Anisotropic Rabi model: which of two sectors lies lower

A doublet (σz = ±1, σ₊ = σ₋† = |↑⟩⟨↓|) couples to an untruncated oscillator a. In units of a's quantum,
H = a†a + σz + 0.2(aσ₊ + a†σ₋) + 0.6(a†σ₊ + aσ₋).
E₁ is the lowest energy among the states that H connects to |0,↓⟩ (no quanta), and E₂ the same for |0,↑⟩. Enclose E₂ − E₁.

Bounds are rounded outwards (lower ones down, upper ones up), and pivots are rounded down. Gaps come from the printed numbers.

First sector. aσ₊ annihilates |0,↓⟩, and a†σ₊ and a†σ₋ alternately generate |0,↓⟩, |1,↑⟩, |2,↓⟩, |3,↑⟩, |4,↓⟩, …. In this chain d(n) = ⟨n|H|n⟩ and β(n) = ⟨n−1|H|n⟩², counting sites from 0.
|2j,↓⟩: d(2j) = 2j − 1, β(2j) = 0.04(2j).
|2j+1,↑⟩: d(2j+1) = (2j+1) + 1 = 2j + 2, β(2j+1) = 0.36(2j+1).
Thus d = −1, 2, 1, 4, 3, 6, 5, 8, … and β = 0, 0.36, 0.08, 1.08, 0.16, 1.8, 0.24, 2.52, ….

Second sector. aσ₋ annihilates |0,↑⟩, and a†σ₋ and a†σ₊ alternately generate |0,↑⟩, |1,↓⟩, |2,↑⟩, |3,↓⟩, |4,↑⟩, ….
|2j,↑⟩: d(2j) = 2j + 1, β(2j) = 0.36(2j).
|2j+1,↓⟩: d(2j+1) = (2j+1) − 1 = 2j, β(2j+1) = 0.04(2j+1).
Thus d = 1, 0, 3, 2, 5, 4, 7, 6, … and β = 0, 0.04, 0.72, 0.12, 1.44, 0.2, 2.16, 0.28, ….

In the first sector, ψ = (50, −10, 1) has Σψ² = 2601 and Σdψ² = −2500 + 200 + 1 = −2299, and the links subtract 2(500√0.36 + 10√0.08) ≥ 605.6, so ⟨H⟩ ≤ (−2299 − 605.6)/2601 ≤ −1.116. For any weight q > 0, a link can lower the energy by at most qψ(n)² + (β/q)ψ(n−1)², by a completed square. So H ≥ diag R, with R(n) = d(n) − q(n) − β(n+1)/q(n+1) and q(0) = 0. In the second sector, q(2j) = 0.9(2j) and q(2j+1) = 0.5(2j+1) give
R(2j) = 2j + 1 − 0.9(2j) − 0.08 = 0.2j + 0.92,
R(2j+1) = 2j − 0.5(2j+1) − 0.4 = j − 0.9.
Beyond site 3, R(n) ≥ R(5) = 1.1 ≥ x = −0.258, so there the pivots of H − x, eliminated inwards by p(n) = d(n) − x − β(n+1)/p(n+1), are at least q(n). From q(4) = 3.6, rounding down:
p(3): 2.258 − 1.44/3.6 → 1.858
p(2): 3.258 − 0.12/1.858 → 3.193
p(1): 0.258 − 0.72/3.193 → 0.032
p(0): 1.258 − 0.04/0.032 → 0.008
All are positive, so E₂ ≥ −0.258 > −1.116 ≥ E₁.

Conversely, for E₂, ψ = (3, −20, 5, −1) has Σψ² = 435 and Σdψ² = 9 + 75 + 2 = 86, and the links subtract 2(60√0.04 + 100√0.72 + 5√0.12) ≥ 197.16, so ⟨H⟩ ≤ (86 − 197.16)/435 ≤ −0.255. For E₁, q(2j) = 0.8(2j) and q(2j+1) = 0.8(2j+1) give
R(2j) = 2j − 1 − 0.8(2j) − 0.45 = 0.4j − 1.45,
R(2j+1) = 2j + 2 − 0.8(2j+1) − 0.05 = 0.4j + 1.15.
Beyond site 3, R(n) ≥ R(4) = −0.65 ≥ x = −1.119, and from q(4) = 3.2:
p(3): 5.119 − 0.16/3.2 → 5.069
p(2): 2.119 − 1.08/5.069 → 1.905
p(1): 3.119 − 0.08/1.905 → 3.077
p(0): 0.119 − 0.36/3.077 → 0.002
Hence 0.858 ≤ E₂ − E₁ ≤ −0.255 + 1.119 = 0.864.

With more digits, and the two gaps' sum relative to the splitting of about 0.860:
last site kept | E₁ | E₂ | both gaps/splitting | decided | time
1 | [−1.1174, −1.1155] | [−0.43, −0.03] | 0.47 | yes | 8 ms
2 | [−1.11730, −1.11691] | [−0.2584, −0.2532] | 0.0065 | yes | 5 ms
3 | [−1.1170712, −1.1170694] | [−0.25733, −0.25659] | 8.6e-4 | yes | 8 ms
4 | [−1.11707095, −1.11707078] | [−0.2570712, −0.2570628] | 1.0e-5 | yes | 6 ms
So 0.8599995 ≤ E₂ − E₁ ≤ 0.8600082 from the last row, against 1 without the coupling. The last row's upper states have ⟨a†a⟩ ≈ 0.0384 and ⟨σz⟩ ≈ −0.927, against ⟨a†a⟩ ≈ 1.05 and ⟨σz⟩ ≈ −0.825 (uncertified).

With the couplings scaled by λ:
λ | E₂ − E₁
0.25 | [0.990, 0.991]
0.5 | [0.961, 0.962]
0.75 | [0.916, 0.917]
1 | [0.859, 0.861]
1.25 | [0.793, 0.794]
1.5 | [0.721, 0.722]
2 | [0.563, 0.564]